From DQG towards DQG+T1+T2, one inequality at a time: singlet H₂BAl, (4e, 6o)

The model geometry, chosen for the singlet, is planar C2v, with these bond lengths in Å: Al–B 2.24; each B–H 1.22. Angle: H1–B–H2 113°. H is the Coulomb Hamiltonian of 4 electrons in the 6 natural orbitals of a ¹A₁ CASSCF/cc-pVDZ solution, with 8 inner orbitals (5 a₁, 1 b₁, 2 b₂) kept full. This finite model is defined by its integrals in double precision, and its lower bounds say nothing about the continuum.

Orbitals (C2v labels; main atomic weights; outer means beyond the valence shells):
1 (a₁): σ(Al–B); B 2p 36%, Al 3s 23%, B 2s 21%
2 (a₁): on Al; Al 3s 66%, Al 3p 29%
3 (b₁): Al 3pπ
4 (b₂): Al 3p
5 (b₁): partly outer
6 (a₁): σ*(Al–B); Al 3p 44%, B 2p 19%, non-valence 11%

The determinant Φ with occupations |220000⟩ lies at −267.6807 hartree. E is H's lowest singlet eigenvalue, in millihartree (mEh) from there, and −E will be called the correlation energy. Starting from the DQG lower bound, how much does each short violated inequality of type T1 or T2 buy?

Energy bounds are rounded outwards (lower ones down, upper ones up). The gaps and percentages that follow come from the printed numbers.

⟨H⟩ is linear in the one- and two-electron density matrices (the moments), so its minimum under conditions that every state obeys is a lower bound, here certified in interval arithmetic. The minimizing moments are called the optimum. With annihilators a, occupations n = a†a and their total N, ⟨B†B⟩ ≥ 0 for any linear combination B of monomials aa (D), a†a† (Q) or a†a (G). For aaa (T1) or a†aa (T2), the three-electron terms cancel in ⟨B†B + BB†⟩ ≥ 0. The moments are spin-invariant, and obey the sum rules ⟨X(N − 4)⟩ = ⟨XS_z⟩ = 0 for X = 1 or a†a.

Full CI (37 ¹A₁ functions) gives a state Ψ with the leading weights |220000⟩ 0.910, |200200⟩ 0.031, |202000⟩ 0.028, |020020⟩ 0.0071, |020002⟩ 0.0059, |021010⟩ 0.0049 and occupations 1.952, 1.865, 0.070, 0.065, 0.030, 0.018. Ψ proves E ≤ −53.4910 and is numerically exact, so a lower bound's gap to that is its own slack. DQG gives E ≥ −55.464, a gap of 3.7% of the correlation energy, and DQG+T1+T2 gives E ≥ −53.5172 (0.049%, in 0.3 s). Each step below finds a few monomials that expose a violation in the last optimum, imposes the condition on all their combinations (a small block of its matrix), and minimizes again. Progress is given as a share of the way from DQG to DQG+T1+T2. Moments are uncertified, and those of the DQG optimum include the occupations 1.946, 1.860, 0.073, 0.067, 0.033, 0.021.

Step 1. The optimum violates T2 on orbitals 2 [on Al] and 6 [σ*(Al–B)]. Take B₁ = a†₂↓a₆↑a₂↑ and B₂ = a†₆↓a₆↑a₂↑ (braces are anticommutators).
rounded mean of | Ψ | DQG
{B₁†, B₁} = n₂↑(1−n₂↓)n₆↑ + (1−n₂↑)n₂↓(1−n₆↑) = n₂↓ − n₂↑n₂↓ + n₂↑n₆↑ − n₂↓n₆↑ | 0.0035 | 0.0038
{B₂†, B₂} = n₂↑n₆↑(1−n₆↓) + (1−n₂↑)(1−n₆↑)n₆↓ | 0.0000 | −0.0001
{B₁†, B₂} = −[n₂↑n₆↑ − (1−n₂↑)(1−n₆↑)]a†₆↓a₂↓ = (1 − n₂↑ − n₆↑)a†₆↓a₂↓ | 0.0000 | 0.0028
The last column's −0.0001 for B₂ is already impossible, and the cross term makes it worse. For B = B₁ − B₂, ⟨B†B + BB†⟩ = 0.0038 − 0.0001 − 2×0.0028 = −0.0019, against 0.0035 in Ψ. Then E ≥ −55.309, up by 0.155, and 8.0% of the way.

Step 2. The optimum violates T2 on orbitals 3 [Al 3pπ], 4 [Al 3p] and 5 [partly outer]. Take B₁ = a†₃↓a₅↑a₄↓ and B₂ = a†₄↑a₅↑a₃↑.
rounded mean of | Ψ | after step 1
{B₁†, B₁} = (1−n₃↓)n₄↓n₅↑ + n₃↓(1−n₄↓)(1−n₅↑) = n₃↓ − n₃↓n₄↓ − n₃↓n₅↑ + n₄↓n₅↑ | 0.0307 | 0.0324
{B₂†, B₂} = n₃↑(1−n₄↑)n₅↑ + (1−n₃↑)n₄↑(1−n₅↑) | 0.0327 | 0.0272
{B₁†, B₂} = [n₅↑ + (1−n₅↑)]a†₄↑a†₄↓a₃↓a₃↑ = a†₄↑a†₄↓a₃↓a₃↑ | 0.0309 | 0.0312
In the last column the cross term's size exceeds the Cauchy–Schwarz limit √(0.0324×0.0272) = 0.0297. For B = B₁ − B₂, ⟨B†B + BB†⟩ = 0.0324 + 0.0272 − 2×0.0312 = −0.0028, against 0.0016 in Ψ. Then E ≥ −55.284, up by 0.025, and 9.2% of the way.

Step 3. The optimum violates T2 on orbitals 1 [σ(Al–B)], 2 [on Al] and 6 [σ*(Al–B)]. Take B₁ = a†₂↑a₆↑a₁↑ and B₂ = a†₆↓a₆↑a₂↓.
rounded mean of | Ψ | after step 2
{B₁†, B₁} = n₁↑(1−n₂↑)n₆↑ + (1−n₁↑)n₂↑(1−n₆↑) = n₂↑ − n₁↑n₂↑ + n₁↑n₆↑ − n₂↑n₆↑ | 0.0171 | 0.0143
{B₂†, B₂} = n₂↓n₆↑(1−n₆↓) + (1−n₂↓)(1−n₆↑)n₆↓ | 0.0001 | 0.0000
{B₁†, B₂} = [n₆↑ + (1−n₆↑)]a†₁↑a†₆↓a₂↓a₂↑ = a†₁↑a†₆↓a₂↓a₂↑ | 0.0000 | 0.0037
In the last column B₂ has a mean square of about zero, which by Cauchy–Schwarz leaves no room for such a cross term. For B = B₁ − 3B₂, ⟨B†B + BB†⟩ = 0.0143 + 9×0.0000 − 6×0.0037 = −0.0079, against 0.0180 in Ψ. Then E ≥ −55.212, up by 0.072, and 13% of the way.

Step 4. The optimum violates T2 on orbitals 3 [Al 3pπ], 5 [partly outer] and 6 [σ*(Al–B)]. Take B₁ = a†₅↓a₆↑a₃↑ and B₂ = a†₆↓a₅↑a₃↑.
rounded mean of | Ψ | after step 3
{B₁†, B₁} = n₃↑(1−n₅↓)n₆↑ + (1−n₃↑)n₅↓(1−n₆↑) = n₅↓ − n₃↑n₅↓ + n₃↑n₆↑ − n₅↓n₆↑ | 0.0107 | 0.0136
{B₂†, B₂} = n₃↑n₅↑(1−n₆↓) + (1−n₃↑)(1−n₅↑)n₆↓ | 0.0096 | 0.0069
{B₁†, B₂} = −[n₃↑ + (1−n₃↑)]a†₆↑a†₆↓a₅↓a₅↑ = −a†₆↑a†₆↓a₅↓a₅↑ | −0.0097 | −0.0104
In the last column the cross term's size exceeds the Cauchy–Schwarz limit √(0.0136×0.0069) = 0.0097. For B = 2B₁ + 3B₂, ⟨B†B + BB†⟩ = 4×0.0136 + 9×0.0069 − 12×0.0104 = −0.0083, against 0.0128 in Ψ. Then E ≥ −55.203, up by 0.009, and 13% of the way.

Step 5. The optimum violates T2 on orbitals 3 [Al 3pπ], 5 [partly outer] and 6 [σ*(Al–B)]. Take B₁ = a†₃↓a₆↑a₅↑, B₂ = a†₅↓a₆↑a₃↑ and B₃ = a†₆↓a₅↑a₃↑.
rounded mean of | Ψ | after step 4
{B₁†, B₁} = (1−n₃↓)n₅↑n₆↑ + n₃↓(1−n₅↑)(1−n₆↑) = n₃↓ − n₃↓n₅↑ − n₃↓n₆↑ + n₅↑n₆↑ | 0.0301 | 0.0275
{B₂†, B₂} = n₃↑(1−n₅↓)n₆↑ + (1−n₃↑)n₅↓(1−n₆↑) | 0.0107 | 0.0130
{B₃†, B₃} = n₃↑n₅↑(1−n₆↓) + (1−n₃↑)(1−n₅↑)n₆↓ | 0.0096 | 0.0080
{B₁†, B₂} = −[n₆↑ + (1−n₆↑)]a†₅↑a†₅↓a₃↓a₃↑ = −a†₅↑a†₅↓a₃↓a₃↑ | −0.0054 | −0.0046
{B₁†, B₃} = [n₅↑ + (1−n₅↑)]a†₆↑a†₆↓a₃↓a₃↑ = a†₆↑a†₆↓a₃↓a₃↑ | 0.0064 | 0.0096
{B₂†, B₃} = −[n₃↑ + (1−n₃↑)]a†₆↑a†₆↓a₅↓a₅↑ = −a†₆↑a†₆↓a₅↓a₅↑ | −0.0097 | −0.0102
For B = B₁ − 2B₂ − 3B₃, the last column gives ⟨B†B + BB†⟩ = 0.0275 + 4×0.0130 + 9×0.0080 + 4×0.0046 − 6×0.0096 − 12×0.0102 = −0.0101, against 0.0261 in Ψ. Then E ≥ −55.170, up by 0.033, and 15% of the way.

Step 6. The optimum violates T2 on orbitals 1 [σ(Al–B)], 2 [on Al] and 6 [σ*(Al–B)]. Take B₁ = a†₁↑a₆↑a₂↑ and B₂ = a†₆↓a₆↑a₁↓.
rounded mean of | Ψ | after step 5
{B₁†, B₁} = (1−n₁↑)n₂↑n₆↑ + n₁↑(1−n₂↑)(1−n₆↑) = n₁↑ − n₁↑n₂↑ − n₁↑n₆↑ + n₂↑n₆↑ | 0.0707 | 0.0614
{B₂†, B₂} = n₁↓n₆↑(1−n₆↓) + (1−n₁↓)(1−n₆↑)n₆↓ | 0.0001 | −0.0001
{B₁†, B₂} = [n₆↑ + (1−n₆↑)]a†₂↑a†₆↓a₁↓a₁↑ = a†₂↑a†₆↓a₁↓a₁↑ | 0.0013 | 0.0043
The last column's −0.0001 for B₂ is already impossible, and the cross term makes it worse. For B = B₁ − 9B₂, ⟨B†B + BB†⟩ = 0.0614 − 81×0.0001 − 18×0.0043 = −0.0241, against 0.0554 in Ψ. Then E ≥ −55.125, up by 0.045, and 17% of the way.

Step 7. The optimum violates T2 on orbitals 2 [on Al], 3 [Al 3pπ] and 6 [σ*(Al–B)]. Take B₁ = a†₆↓a₃↓a₂↑ and B₂ = a†₆↓a₆↑a₃↓.
rounded mean of | Ψ | after step 6
{B₁†, B₁} = n₂↑n₃↓(1−n₆↓) + (1−n₂↑)(1−n₃↓)n₆↓ = n₆↓ + n₂↑n₃↓ − n₂↑n₆↓ − n₃↓n₆↓ | 0.00614 | 0.00802
{B₂†, B₂} = n₃↓n₆↑(1−n₆↓) + (1−n₃↓)(1−n₆↑)n₆↓ | 0.00004 | −0.00007
{B₁†, B₂} = −[n₃↓(1−n₆↓) − (1−n₃↓)n₆↓]a†₂↑a₆↑ = −(n₃↓ − n₆↓)a†₂↑a₆↑ | −0.00008 | 0.00147
The last column's −0.00007 for B₂ is already impossible, and the cross term makes it worse. For B = B₁ − 4B₂, ⟨B†B + BB†⟩ = 0.00802 − 16×0.00007 − 8×0.00147 = −0.00486, against 0.00742 in Ψ. Then E ≥ −55.119, up by 0.006, and 18% of the way.

Step 8. The optimum violates T2 on orbitals 1 [σ(Al–B)], 2 [on Al], 3 [Al 3pπ], 5 [partly outer] and 6 [σ*(Al–B)]. Take B₁ = a†₅↓a₃↑a₁↑, B₂ = a†₂↓a₆↑a₁↑ and B₃ = a†₁↓a₂↑a₁↑.
rounded mean of | Ψ | after step 7
{B₁†, B₁} = n₁↑n₃↑(1−n₅↓) + (1−n₁↑)(1−n₃↑)n₅↓ = n₅↓ + n₁↑n₃↑ − n₁↑n₅↓ − n₃↑n₅↓ | 0.0370 | 0.0328
{B₂†, B₂} = n₁↑(1−n₂↓)n₆↑ + (1−n₁↑)n₂↓(1−n₆↑) | 0.0142 | 0.0111
{B₃†, B₃} = n₁↑(1−n₁↓)n₂↑ + (1−n₁↑)n₁↓(1−n₂↑) | 0.0006 | 0.0007
{B₁†, B₂} = −[n₁↑ + (1−n₁↑)]a†₂↓a†₃↑a₆↑a₅↓ = −a†₂↓a†₃↑a₆↑a₅↓ | −0.0001 | 0.0013
{B₁†, B₃} = [n₁↑ + (1−n₁↑)]a†₁↓a†₃↑a₅↓a₂↑ = a†₁↓a†₃↑a₅↓a₂↑ | 0.0045 | 0.0050
{B₂†, B₃} = [n₁↑ + (1−n₁↑)]a†₁↓a†₆↑a₂↓a₂↑ = a†₁↓a†₆↑a₂↓a₂↑ | 0.0000 | −0.0023
For B = B₁ − B₂ − 5B₃, the last column gives ⟨B†B + BB†⟩ = 0.0328 + 0.0111 + 25×0.0007 − 2×0.0013 − 10×0.0050 − 10×0.0023 = −0.0142, against 0.0214 in Ψ. Then E ≥ −55.116, up by 0.003, and 18% of the way.

Some later steps, taken in the same way:
step | type | the block's lowest eigenvalue | E ≥ | of the way | gap over −E
10 | T2 | −0.00054 | −55.066 | 20% | 2.9%
15 | T2 | −0.00074 | −54.991 | 24% | 2.8%
20 | T2 | −0.00047 | −54.939 | 27% | 2.7%
30 | T2 | −0.00017 | −54.820 | 33% | 2.5%
40 | T2 | −0.000031 | −54.788 | 35% | 2.4%

At step 10, withdrawing the block of step 1, 2, 3, 4, 5, 6, 7 or 8 would cost 0.034, 0.003, 0.027, under 0.001, 0.029, 0.037, under 0.001 or under 0.001 mEh. After step 40, the whole matrices still have an eigenvalue of −0.0021 in T1 and −0.0046 in T2.